Ising model on the bcc lattice, with J₁, J₂, J₃, J₄, J₅ and J₇

The infinite bcc lattice consists of the integer points (x, y, z) with all three coordinates even or all odd, with metric R² = x² + y² + z². Each site has a spin σ = ±1, and H = Σ J σᵢσⱼ, counting each pair once, with couplings labelled by symmetry class.

class | R² | example | pairs per site
1 | 3 | (0,0,0) to (1,1,1) | 4
2 | 4 | (0,0,0) to (2,0,0) | 3
3 | 8 | (0,0,0) to (2,2,0) | 6
4 | 11 | (0,0,0) to (3,1,1) | 12
5 | 12 | (0,0,0) to (2,2,2) | 4
7 | 19 | (0,0,0) to (3,3,1) | 12

Bound the ground-state energy per site, E₀, for (J₁, J₂, J₃, J₄, J₅, J₇) = (−4, −2, 1, 1, 1, 1) and (6, −3, 4, 7, 5, −6).

With spatial averages C = ⟨σᵢσⱼ⟩, the energy per site is E = 4J₁C₁ + 3J₂C₂ + 6J₃C₃ + 12J₄C₄ + 4J₅C₅ + 12J₇C₇. An inequality that holds in every state of a small cluster can be averaged over all the cluster's symmetry images. That makes it a linear constraint on these moments in any configuration, periodic or not. Below, a, b, c, … are the values on a cluster's sites, in order, and brackets give the classes of their pairs. Each step adds a constraint that the last optimum violates, and minimizes E again. The steps were picked from a wider search, with the final certificate known.

For (−4, −2, 1, 1, 1, 1), E = −16C₁ − 6C₂ + 6C₃ + 12C₄ + 4C₅ + 12C₇. Term by term, E ≥ −56 at the moments (C₁, C₂, C₃, C₄, C₅, C₇) = (1, 1, −1, −1, −1, −1).
On the triangle a (−2,0,0), b (0,0,0), c (1,1,1) [bc in class 1; ab in 2; ac in 4], ⟨(a−b+c)²⟩ = 3 − 2C₁ − 2C₂ + 2C₄ ≥ 1, as the sum is odd, so L₁ = 1 − C₁ − C₂ + C₄ ≥ 0. It was −2 at the last optimum; now linear programming gives E ≥ −44 at (1, −1, −1, −1, −1, −1).
On the triangle a (0,−2,0), b (−2,0,0), c (1,1,3) [ab in 3; ac, bc in 7], (a+b+c)² ≥ 1 gives L₂ = 1 + C₃ + 2C₇ ≥ 0. It was −2; now E ≥ −32 at (1, −1, −1, −1, −1, 0).
On (0,0,0), (1,1,1), (2,2,2) [ab, bc in 1; ac in 5], (a−b+c)² ≥ 1 gives L₃ = 1 − 2C₁ + C₅ ≥ 0. It was −2; now E ≥ −24 at (1, −1, −1, −1, 1, 0).
On (1,1,−1), (0,0,0), (3,3,1) [ab in 1; ac in 5; bc in 7], (b+c−a)² ≥ 1 gives L₄ = 1 − C₁ − C₅ + C₇ ≥ 0. It was −1; now E ≥ −70/3 at (2/3, −2/3, −1, −1, 1/3, 0).
On (1,3,−1), (0,0,0), (3,1,1) [ab, bc in 4; ac in 5], (a+b+c)² ≥ 1 gives L₅ = 1 + 2C₄ + C₅ ≥ 0. It was −2/3; now E ≥ −64/3 at (2/3, −1/3, −1, −2/3, 1/3, 0).
On (0,0,0), (3,1,1), (1,3,1) [bc in 3; ab, ac in 4], (a+b+c)² ≥ 1 gives L₆ = 1 + C₃ + 2C₄ ≥ 0. It was −4/3; now E ≥ −20 at (1/2, 0, 0, −1/2, 0, −1/2).
On a (1,1,−1), b (−2,0,0), c (0,0,0), d (1,−1,1), e (0,2,2) [ac, cd in 1; bc in 2; ad, ce in 3; ab, ae, bd, de in 4; be in 5], ⟨(a+b−c+d+e)²⟩ = 5 − 4C₁ − 2C₂ + 8C₄ + 2C₅ ≥ 1, so L₇ = 2 − 2C₁ − C₂ + 4C₄ + C₅ ≥ 0. It was −1; now E ≥ −92/5 at (3/5, 1/5, −3/5, −1/5, 1/5, −1/5).
On a (0,0,0), b (2,0,0), c (0,2,0), d (1,1,1), e (0,0,2) [ad, bd, cd, de in 1; ab, ac, ae in 2; bc, be, ce in 3], ⟨(b+c+e−a−d)²⟩ = 5 − 4C₁ − 6C₂ + 6C₃ ≥ 1, so L₈ = 2 − 2C₁ − 3C₂ + 3C₃ ≥ 0. It was −8/5; now E ≥ −18 at (1/2, 1/3, 0, −1/6, 0, −1/2).
On a (−1,−1,−1), b (0,0,0), c (2,2,0), d (1,1,1), e (2,0,2), f (0,2,2) [ab, bd, cd, de, df in 1; bc, be, bf, ce, cf, ef in 3; ad in 5; ac, ae, af in 7], ⟨(2a−b+c−d+e+f)²⟩ = 9 − 8C₁ − 4C₅ + 12C₇ ≥ 1, so L₉ = 2 − 2C₁ − C₅ + 3C₇ ≥ 0. It was −1/2; now E ≥ −52/3 at (1/3, 5/9, 1/9, −1/9, −1/3, −5/9).
The certificate is E + 52/3 = (4/3)L₁ + 4L₂ + (8/3)L₃ + (8/3)L₇ + (2/3)L₈ + (4/3)L₉, in which no term is negative. From above, a search of periodic cells suggests σ = −1 only where z ≡ 0, 1, 2 mod 6 (6-site cell). Per cell 8 of 24, 4 of 18, 16 of 36, 40 of 72, 16 of 24 and 56 of 72 pairs are antiparallel, which matches the optimum, so E₀ = −52/3.
Relative to the ordering energy (a uniformly random configuration’s energy minus this one’s), 52/3, the gap went 223%, 154%, 85%, 38%, 35%, 23%, 15%, 6.2%, 3.8%, 0, and dropping one constraint reopens it to 1.5% (L₁), 15% (L₂), 27% (L₃), 12% (L₇), 6.2% (L₈) or 3.8% (L₉). For general couplings the multipliers are (8J₁ − 20J₂ − 32J₃ − 20J₄ + 16J₅ + 32J₇)/3 on L₁, 2J₁ − 2J₂ − 2J₃ − 2J₄ + 4J₅ + 8J₇ on L₂, (8J₅ + 4J₇ − 2J₁ − J₂ − 4J₃ − 10J₄)/3 on L₃, (5J₂ + 8J₃ + 14J₄ − 2J₁ − 4J₅ − 8J₇)/3 on L₇, (2J₂ + 8J₃ + 2J₄ − 2J₁ − 4J₅ − 8J₇)/3 on L₈ and (4J₂ + 4J₃ + 4J₄ − 4J₁ − 8J₅ − 4J₇)/3 on L₉. Varying J₂ alone, the proof holds for −3 ≤ J₂ ≤ −9/5.

For (6, −3, 4, 7, 5, −6), E = 24C₁ − 9C₂ + 24C₃ + 84C₄ + 20C₅ − 72C₇. With L₁ to L₉, E ≥ −443/3 at (−1, 1, −1/3, −1/3, −1/3, 1).
On a (1,−1,−1), b (−1,1,−1), c (0,0,0), d (2,0,0), e (0,2,0), f (−1,−1,1), g (0,0,2), k (2,2,2) [ac, ad, bc, be, cf, fg in 1; cd, ce, cg in 2; ab, af, bf, de, dg, dk, eg, ek, gk in 3; ae, ag, bd, bg, df, ef in 4; ck in 5; ak, bk, fk in 7], ⟨(2a+2b−c+d+e+2f+g−3k)²⟩ = 25 − 6C₂ + 12C₃ + 24C₄ + 6C₅ − 36C₇ ≥ 1, so L₁₀ = 4 − C₂ + 2C₃ + 4C₄ + C₅ − 6C₇ ≥ 0. It was −16/3; now E ≥ −103 at (−1, −1, 1, −1, 1, 2/3).
On a (0,0,0), b (2,0,0), c (0,2,0), d (2,2,0), e (3,3,1), f (0,0,2), g (2,0,2), k (0,2,2), l (3,1,3), m (1,3,3) [de, gl, km in 1; ab, ac, af, bd, bg, cd, ck, fg, fk in 2; ad, ag, ak, bc, bf, cf, dg, dk, el, em, gk, lm in 3; be, bl, ce, cm, dl, dm, eg, ek, fl, fm, gm, kl in 4; bk, cg, df in 5; ae, al, am, bm, cl, ef in 7], ⟨(b+c+d+2e+f+g+k+2l+2m−3a)²⟩ = 27 + 12C₁ − 6C₂ + 18C₃ + 48C₄ + 6C₅ − 24C₇ ≥ 1, so L₁₁ = 13 + 6C₁ − 3C₂ + 9C₃ + 24C₄ + 3C₅ − 12C₇ ≥ 0. It was −10; now E ≥ −621/7 at (−1, −1, 1, −2/7, −3/7, 19/21).
On a (−1,−1,−1), b (1,1,−1), c (0,0,0), d (2,2,0), e (1,−1,1), f (−1,1,1), g (2,0,2), k (0,2,2) [ac, bc, bd, ce, cf, eg, fk in 1; ab, ae, af, be, bf, cd, cg, ck, dg, dk, ef, gk in 3; bg, bk, de, df, ek, fg in 4; ad, ag, ak in 7], ⟨(b+2d+e+f+2g+2k−3a−c)²⟩ = 25 + 12C₁ + 24C₄ − 36C₇ ≥ 1, so L₁₂ = 2 + C₁ + 2C₄ − 3C₇ ≥ 0. It was −16/7; now E ≥ −775/11 at (−8/11, 1, 3/11, 0, −1, 14/33).
On the sites of L₁₀, ⟨(a+b−c+d+e+f+g−2k)²⟩ = 11 − 6C₂ + 12C₄ + 4C₅ − 12C₇ ≥ 1, so L₁₃ = 5 − 3C₂ + 6C₄ + 2C₅ − 6C₇ ≥ 0. It was −28/11; now E ≥ −351/5 at (−3/5, 1/15, −1/15, 0, −1, 7/15).
On (0,0,0), (4,0,0), (1,3,1) [ac in 4; ab in a further class 6, with R² = 16; bc in 7], (a−b+c)² ≥ 1 gives 1 + C₄ − C₇ − C₆ ≥ 0. On a (1,−1,−1), b (0,2,0), c (2,2,0), d (−1,1,1), e (3,1,1), f (0,0,2), g (2,0,2) [bd, ce, df, eg in 1; bc, fg in 2; bf, cg in 3; ab, ac, af, ag, be, cd, dg, ef in 4; ad, ae, bg, cf in 5; de in 6], ⟨(a+b+c+d+e+f+g)²⟩ = 7 + 8C₁ + 4C₂ + 4C₃ + 16C₄ + 8C₅ + 2C₆ ≥ 1, so 3 + 4C₁ + 2C₂ + 2C₃ + 8C₄ + 4C₅ + C₆ ≥ 0. Adding these two cancels C₆ and leaves L₁₄ = 4 + 4C₁ + 2C₂ + 2C₃ + 9C₄ + 4C₅ − C₇ ≥ 0. It was −43/15; now E ≥ −35745/541 at (−1, 1195/1623, −505/1623, 133/541, −347/541, 269/541).
On a (1,−1,−1), b (−1,1,−1), c (1,1,−1), d (0,0,0), e (2,0,0), f (0,2,0), g (2,2,0), k (−1,−1,1), l (1,−1,1), m (−1,1,1), o (1,1,1), p (0,0,2), r (2,0,2), s (0,2,2), t (2,2,2) [ad, ae, bd, bf, cd, ce, cf, cg, dk, dl, dm, do, el, eo, fm, fo, go, kp, lp, lr, mp, ms, op, or, os, ot in 1; ac, al, bc, bm, co, de, df, dp, eg, er, fg, fs, gt, kl, km, lo, mo, pr, ps, rt, st in 2; ab, ak, ao, bk, bo, cl, cm, dg, dr, ds, ef, ep, et, fp, ft, gr, gs, ko, lm, pt, rs in 3; af, ag, ap, ar, be, bg, bp, bs, cp, cr, cs, ct, ek, em, fk, fl, gl, gm, kr, ks, ls, lt, mr, mt in 4; am, bl, ck, dt, es, fr, gp in 5; as, at, br, bt, gk, kt in 7], ⟨(a+b+c+d+e+f+g+k+l+m+o+p+r+s−t)²⟩ = 15 + 48C₁ + 30C₂ + 30C₃ + 36C₄ + 10C₅ ≥ 1, so L₁₅ = 7 + 24C₁ + 15C₂ + 15C₃ + 18C₄ + 5C₅ ≥ 0. It was −5088/541; now E ≥ −9973/161 at (−59/483, 13/161, 19/483, −125/483, −39/161, 73/161).
The certificate is E + 9973/161 = (674/161)L₁₀ + (380/483)L₁₁ + (776/161)L₁₂ + (11/3)L₁₃ + (158/161)L₁₄ + (212/483)L₁₅. Take σ = −1 only where 3x + 4y + 3z ≡ 0, 2, 6, 8, 12, 18 mod 24 (12-site cell). Per cell 32 of 48, 12 of 36, 36 of 72, 76 of 144, 32 of 48 and 40 of 144 pairs are antiparallel, and the moments are (−1/3, 1/3, 0, −1/18, −1/3, 4/9), so −9973/161 ≤ E₀ ≤ −163/3. The gap, (674/161)·(4/9) + (380/483)·(7/3) + (776/161)·(2/9) + (11/3)·(1/3) + (158/161)·(19/18) + (212/483)·(4/3) = 3676/483, comes from L₁₀ = 4/9, L₁₁ = 7/3, L₁₂ = 2/9, L₁₃ = 1/3, L₁₄ = 19/18 and L₁₅ = 4/3. The search did not close it.
Relative to the ordering energy, 163/3, the gap went 172%, 90%, 63%, 30%, 29%, 22%, 14%, and dropping one constraint widens it to 28% (L₁₀), 18% (L₁₁), 30% (L₁₂), 25% (L₁₃), 15% (L₁₄) or 22% (L₁₅). The simpler choice of σ = +1 only where z ≡ 0 mod 3 (3-site cell, C11b order) has moments (−1/3, 5/9, 1/9, 1/9, −1/3, 5/9), so the certificate's nonzero terms are L₁₀ = 4/9, L₁₁ = 16/3, L₁₂ = 2/9, L₁₄ = 28/9 and L₁₅ = 28/3, and it lies (674/161)·(4/9) + (380/483)·(16/3) + (776/161)·(2/9) + (158/161)·(28/9) + (212/483)·(28/3) = 6896/483 above the lower bound.

The searches whose results were kept took 0.5 s, with candidate clusters and inequalities already listed.